Sturmian bounds for He₂H₆⁹⁺ as a piece of the simple cubic lattice

Nuclei 1–8, of charges 1, 1, 2, 1, 1, 2, 1, 1, are fixed at (0,1,1), (1,0,0), (1,0,1), (1,1,1), (2,0,0), (2,0,1), (2,1,1) and (3,1,1), in units of 0.8. An electron in ℝ³, at distances r₁, …, r₈ from them, has H = −½Δ − 1/r₁ − 1/r₂ − 2/r₃ − 1/r₄ − 1/r₅ − 2/r₆ − 1/r₇ − 1/r₈ in atomic units. We enclose its ground energy E.

Bounds are rounded outwards (lower ones down, upper ones up), and the ratios Mv/v up for E's lower bound and down for its upper one. Gaps and percentages of −E come from the printed bounds.

The point group Cs makes the sites within {1,8}, {2,5}, {3,6} and {4,7} equivalent. The table gives the distances Rᵢⱼ, the potential of the other charges Zⱼ, and ⟨H⟩ (rounded up) in each nucleus's own 1s orbital. Distances, overlaps and matrices are shown rounded, but used unrounded.
site | to 1 | to 2 | to 3 | to 4 | to 5 | to 6 | to 7 | to 8 | Σ Zⱼ/Rᵢⱼ | 1s energy
1 | 0 | 1.39 | 1.13 | 0.8 | 1.96 | 1.79 | 1.6 | 2.4 | 6.41 | −5.76
2 | 1.39 | 0 | 0.8 | 1.13 | 0.8 | 1.13 | 1.39 | 1.96 | 8.36 | −6.65
3 | 1.13 | 0.8 | 0 | 0.8 | 1.13 | 0.8 | 1.13 | 1.79 | 8.21 | −9.58
4 | 0.8 | 1.13 | 0.8 | 0 | 1.39 | 1.13 | 0.8 | 1.6 | 9.00 | −6.91
Site 3 gives E ≤ −9.58, and merging all 10 units of charge gives E ≥ −50.

In the inner product of −½Δ + k²/2, k/rᵢ = Σₙ Pᵢₙ/n, where Pᵢₙ projects on the n² Sturmians of shell n about site i (hydrogen orbitals, all with exponent k). So H ≥ −k²/2 exactly when K = Σ ZᵢPᵢₙ/n is at most k (Birman–Schwinger). Past shell N, replacing 1/n by 1/(N+1) raises K and gives a lower bound on E, while replacing it by 0 gives an upper bound. As Σₙ Pᵢₙ = 1, either leaves a finite matrix.

For N = 1, K ≤ 5 + ½Σ ZᵢPᵢ₁, and that sum's nonzero eigenvalues are those of Mᵢⱼ = S(Rᵢⱼ)Zⱼ, with the overlap S(R) = (1+kR)e^(−kR). For a positive v, the top one lies between the least and greatest (Mv)ᵢ/vᵢ (Collatz–Wielandt). At k = 6.1, S(0.8) = 0.045, S(1.13) = 0.0080, S(1.39) = 0.0020, S(1.6) = 0.00062 and the rest are under 0.0005. Here are M, with its columns summed over equivalent sites, and a v:
M | 1,8 | 2,5 | 3,6 | 4,7 | v | Mv/v
1 | 1.000 | 0.002 | 0.016 | 0.045 | 1 | 1.081
2 | 0.002 | 1.045 | 0.105 | 0.010 | 1 | 1.268
3 | 0.008 | 0.053 | 2.089 | 0.053 | 2 | 2.147
4 | 0.045 | 0.010 | 0.105 | 1.045 | 1 | 1.311
So K ≤ 5 + 2.147/2 ≤ 6.1, and E ≥ −18.605.
For the upper bound, K ≥ Σ ZᵢPᵢ₁. At k = 3.05, S(0.8) = 0.300, S(1.13) = 0.141, S(1.39) = 0.076, S(1.6) = 0.045, S(1.79) = 0.028, S(1.96) = 0.018 and S(2.4) = 0.0055. Here are M, with its columns summed over equivalent sites, and a v:
M | 1,8 | 2,5 | 3,6 | 4,7 | v | Mv/v
1 | 1.006 | 0.094 | 0.338 | 0.345 | 1 | 3.232
2 | 0.094 | 1.300 | 0.882 | 0.218 | 2 | 3.328
3 | 0.169 | 0.441 | 2.600 | 0.441 | 4 | 3.082
4 | 0.345 | 0.218 | 0.882 | 1.300 | 2 | 3.453
So K reaches 3.082 ≥ 3.05, and E ≤ −4.65125.

More shells, with k tuned, give these bounds in interval arithmetic. Only functions invariant under Cs are needed, as the ground state is positive.
N | functions | tail 10/(N+1) | lower | upper | gap/(−E) | time
1 | 4 | 5 | −18.4 | −4.8 | 125% | 30 ms
2 | 20 | 10/3 | −12.4 | −7.6 | 44% | 20 ms
3 | 56 | 5/2 | −11.3 | −9.5 | 17% | 30 ms
4 | 120 | 2 | −11.02 | −10.37 | 6.0% | 40 ms
6 | 364 | 10/7 | −10.92 | −10.80 | 1.1% | 0.1 s
8 | 816 | 10/9 | −10.894 | −10.847 | 0.43% | 0.8 s
10 | 1540 | 10/11 | −10.887 | −10.861 | 0.24% | 2.5 s
From N = 6 to 10 the gap falls like N^−3.0. The upper bound passes site 3's −9.58 by N = 4. An uncertified Ritz calculation in 398 Gaussians gives −10.877.

A cut only misprices the weight beyond it. Here, uncertified, are the N = 10 trial state's weights ⟨Pᵢₙ⟩ in percent, the Gaussians' ⟨1/rᵢ⟩ = −∂E/∂Zᵢ, and the same derivative of the N = 2 lower bound.
site | n=1 | 2 | 3 | 4 | 5 | 6 | n>6 | ⟨1/rᵢ⟩ | at N=2
1 | 0.6 | 5.1 | 19.1 | 32.9 | 25.5 | 9.4 | 7.4 | 0.746 | 1.33
2 | 7.0 | 27.1 | 40.5 | 19.5 | 2.7 | 1.2 | 2.0 | 1.18 | 1.51
3 | 36.0 | 37.9 | 20.4 | 4.0 | 0.7 | 0.3 | 0.7 | 1.87 | 2.70
4 | 9.3 | 29.8 | 38.8 | 16.7 | 2.3 | 1.1 | 2.0 | 1.25 | 1.52
So ⟨−½Δ⟩ ≈ −10.88 + 2×0.746 + 2×1.18 + 4×1.87 + 2×1.25 ≈ 3.0. Cutting only some sites from 8 shells to 2 drops the lower bound from −10.90 to −11.51 for {1,8} (5.6% of −E), −11.09 for {2,5} (1.7%), −11.07 for {4,7} (1.6%) and −11.00 for {3,6} (0.92%).